The best order of 7 unequal screened charges in a linear harmonic trap

7 classical particles move on the x axis: 3 of kind A (charge q = 1, trap energy 0.5x²), 1 of kind B (charge q = 1, trap energy 0.5x² − 0.2x), 2 of kind C (charge q = 4, trap energy 2x² + 0.4x) and 1 of kind D (charge q = 4, trap energy 2x² − 2x). A pair at distance r adds qq′ exp(−r)/r. Find the order in the ground state, and enclose its energy E₀.

Bounds, including the cost of other orders, are rounded outwards (lower ones down, upper ones up), and the closest rival's energy down and its slack up. Percentages come from the printed bounds.

In a fixed order each pair energy is convex in x′ − x, so it lies above its tangent at trial positions, a constant force qq′ e⁻ʳ(1 + r)/r². The particles then decouple. With G the net force on one from the others and the linear term, minimizing kx²/2 − Gx, where k = q, gives E ≥ E_trial − Σ (kx − G)²/(2k) for that whole order. Take AACCADB at −2.76, −2.08, −1.14, 0.04, 0.87, 1.74, 2.83. For each later particle, a row gives the distance, the pair energy and the force on that particle.
A₁ | 0.68, 0.745, 1.841 | 1.62, 0.489, 0.79 | 2.8, 0.087, 0.118 | 3.63, 0.007, 0.009 | 4.5, 0.01, 0.012 | 5.59, 0.001, 0.001
A₂ | 0.94, 1.662, 3.431 | 2.12, 0.226, 0.333 | 2.95, 0.018, 0.024 | 3.82, 0.023, 0.029 | 4.91, 0.002, 0.002
C₃ | 1.18, 4.166, 7.697 | 2.01, 0.267, 0.399 | 2.88, 0.312, 0.42 | 3.97, 0.019, 0.024
C₄ | 0.83, 2.101, 4.633 | 1.7, 1.719, 2.731 | 2.79, 0.088, 0.12
A₅ | 0.87, 1.926, 4.14 | 1.96, 0.072, 0.109
D₆ | 1.09, 1.234, 2.366
particle | G | kx | slack
A₁ | −2.771 | −2.76 | 6.1×10⁻⁵
A₂ | −1.978 | −2.08 | 0.0052
C₃ | −4.719 | −4.56 | 0.0032
C₄ | 0.264 | 0.16 | 0.0014
A₅ | 0.816 | 0.87 | 0.0015
D₆ | 6.966 | 6.96 | 4.5×10⁻⁶
B₇ | 2.822 | 2.83 | 3.2×10⁻⁵
The rows' pair energies sum to 1.339 + 1.931 + 4.764 + 3.908 + 1.998 + 1.234, and the trap adds 14.527. The minimum for AACCADB is therefore in [29.689, 29.701].

trial for AACCADB | lower | upper | gap/E₀
equal spacing 0.9 from −2.8, matched to the equilibrium | 6 | 32 | 88%
equilibrium rounded to 0.1 | 26.2 | 29.9 | 12%
equilibrium rounded to 0.01 | 29.689 | 29.701 | 0.040%
equilibrium rounded to 0.001 | 29.69986 | 29.70001 | 0.00051%

The closest rival, AAACCDB, taken at −2.84, −2.18, −1.62, −0.77, 0.4, 1.68, 2.78, has the unbalanced forces −0.007, −0.068, 0.07, −0.104, 0.079, 0.051, −0.001, so it can't go below its energy less its slack, 29.856 − 0.008 = 29.848. Certifying all 420 orders at their equilibria, in interval arithmetic, took 0.6 s. The table has the lowest 14 and the highest two.
rank | order | spacings | E, at least
1 | AACCADB | 0.68, 0.93, 1.18, 0.83, 0.87, 1.09 | 29.69999
2 | AAACCDB | 0.66, 0.56, 0.85, 1.17, 1.28, 1.10 | 29.855
3 | AACCDAB | 0.68, 0.93, 1.19, 1.24, 0.92, 0.69 | 29.935
4 | AACACDB | 0.68, 0.93, 0.81, 0.79, 1.27, 1.10 | 29.989
5 | AACCDBA | 0.69, 0.93, 1.19, 1.24, 0.92, 0.67 | 30.070
6 | AACCBDA | 0.68, 0.93, 1.18, 0.83, 0.86, 1.06 | 30.088
7 | ACACADB | 1.09, 0.83, 0.80, 0.82, 0.87, 1.09 | 30.125
8 | ACCAADB | 1.10, 1.21, 0.78, 0.49, 0.84, 1.08 | 30.168
9 | ACCADAB | 1.10, 1.22, 0.81, 0.84, 0.91, 0.69 | 30.209
10 | AAACCBD | 0.66, 0.56, 0.85, 1.16, 0.86, 0.91 | 30.255
11 | AACCABD | 0.68, 0.93, 1.18, 0.80, 0.51, 0.88 | 30.281
12 | ACCADBA | 1.10, 1.22, 0.81, 0.84, 0.91, 0.66 | 30.344
13 | ACACDAB | 1.09, 0.83, 0.80, 1.23, 0.92, 0.69 | 30.345
14 | AACCBAD | 0.68, 0.93, 1.18, 0.80, 0.50, 0.88 | 30.382
419 | DABAACC | 0.75, 0.43, 0.41, 0.42, 0.70, 1.20 | 42.93
420 | DBAAACC | 0.75, 0.43, 0.41, 0.42, 0.70, 1.20 | 43.02
The first equilibrium's energy is at most 29.70000. So 29.69999 ≤ E₀ ≤ 29.70000, and the ground state is AACCADB. Any other order costs at least 0.15 more, about 0.51% of E₀.